A strict-correlation bound on the ground state of five electrons hopping on 9 sites of a triangular lattice

A finite lattice model has five spin-½ electrons, at most two per site. Along two unit vectors at 60°, the sites are A (0,0), B (1,0), C (2,0), D (3,0), E (0,1), F (1,1), G (2,1), H (0,2), J (1,2):

  A B C D
   E F G
    H J

The softened Coulomb pair energy 200/√(r² + 1) is rounded to w = 141, 100, 89, 71, 63 at squared distances r² = 1, 3, 4, 7, 9. A pair on one site has w = 200. An attraction −w to each of D, G and J (−200 on the site itself) gives the rounded site energies v = A −205, B −278, C −382, D −430, E −260, F −382, G −482, H −312, J −430. With n_i counting the particles on site i, the Hamiltonian is Ĥ = T + Σ v_i n_i + W, where W is the total repulsion and T hops with amplitude −t = −50 along the bonds AB, AE, BC, BE, BF, CD, CF, CG, DG, EF, EH, FG, FH, FJ, GJ, HJ. E₀ is its lowest eigenvalue.

Bounds are rounded outwards (lower ones down, upper ones up). Gaps come from the printed numbers.

The pair energies are
    A   B   C   D   E   F   G   H   J
A 200 141  89  63 141 100  71  89  71
B     200 141  89 141 141 100 100  89
C         200 141 100 141 141  89 100
D             200  71 100 141  71  89
E                 200 141  89 141 100
F                     200 141 141 141
G                         200 100 141
H                             200 141
J                                 200

Upper bounds. Without hopping, the best configuration (list of occupied sites) is ADDGJ, with repulsion 63 + 63 + 71 + 71 + 200 + 141 + 89 + 141 + 89 + 141 = 1069 and site energy −1977, so E₀ ≤ −908. A trial vector from diagonalizing 3024 states of least |S_z| gives E₀ ≤ −1369.07, with ⟨n⟩ = A 0.28, B 0.35, C 0.37, D 1.16, E 0.37, F 0.44, G 0.70, H 0.38, J 0.94 (rounding makes them total 4.99). Gaps are relative to the 461.07 that hopping gains.

Lower bounds. For any potential u, Ĥ = (T + Σ (v_i + u_i) n_i) + (W − Σ u_i n_i). The first part describes free fermions, and is at least the sum of its lowest filled levels, which are rounded down here. The second is classical, and is at least its minimum over the 882 configurations.
1. Take u = 0. The filled levels sum to −2·594.76 − 2·471.89 − 430.38 = −2563.68. The classical minimum is 943, at ABDHJ (tied with ACDHJ). So E₀ ≥ −1620.68 (gap 55%).
2. Take u = −v, which leaves bare hopping. The filled levels sum to −2·194.99 − 2·93.97 − 66.50 = −644.42. The classical minimum is 1069 − 1977 = −908, at ADDGJ. So E₀ ≥ −1552.42 (gap 40%).
3. Take the mean field of the trial occupations, Σ_{j≠i} w_ij ⟨n_j⟩ + 100⟨n_i⟩, rounded and shifted: u = (0, 106, 170, 67, 87, 197, 176, 100, 107). The filled levels sum to −2·449.83 − 2·373.31 − 311.78 = −1958.06. The classical minimum is 1102 − 643 = 459, at ACFGH. So E₀ ≥ −1499.06 (gap 28%).
4. Maximize over u, which is Kohn–Sham theory with the strictly correlated functional, and round: u = (0, 105, 170, 141, 89, 204, 193, 102, 143). The filled levels sum to −2·424.74 − 2·329.85 − 301.07 = −1810.25. The classical minimum is 1035 − 658 = 377, at ACDFJ (tied with ADFGH, ADFGJ, BDGHJ, CDEFJ and CDEGJ). So E₀ ≥ −1433.25 (gap 14%).

Before u is rounded, mixtures of the free ground states and of the classical minima share one density, A 0.27, B 0.34, C 0.40, D 1.00, E 0.38, F 0.43, G 0.83, H 0.39, J 0.95 (uncertified; rounding makes them total 4.99). The determinant of the filled levels is itself a trial state, with energy at most −1356.7. The gap of 64.18 has two sources: the trial vector lies 9.40 above step 4's sum of levels and 54.78 above its classical minimum. Eight of the vector's likeliest configurations are
configuration | repulsion W | Σu | W − Σu above its minimum | probability
BDGHJ | 1061 | 684 | 0 | 0.024
BDFGJ | 1172 | 786 | 9 | 0.023
DEFGJ | 1154 | 770 | 7 | 0.022
ADFGJ | 1058 | 681 | 0 | 0.020
DDEFJ | 1102 | 718 | 7 | 0.019
BDDFJ | 1127 | 734 | 16 | 0.019
ADGHJ | 977 | 579 | 21 | 0.018
DEGHJ | 1084 | 668 | 39 | 0.016

Changing the hopping, with u optimized anew and each gap relative to that hopping's gain:
t | E₀ ≥, with u = 0 | E₀ ≥, best u | E₀ ≤ | gap
3 | −1312.4 | −920.79 | −914.59 | 94%
8 | −1320.9 | −963.65 | −943.81 | 55%
30 | −1433.4 | −1204.76 | −1148.00 | 24%
50 | −1620.7 | −1433.25 | −1369.07 | 14%
80 | −1955.7 | −1793.81 | −1723.77 | 8.6%
300 | −4714.3 | −4573.92 | −4498.46 | 2.1%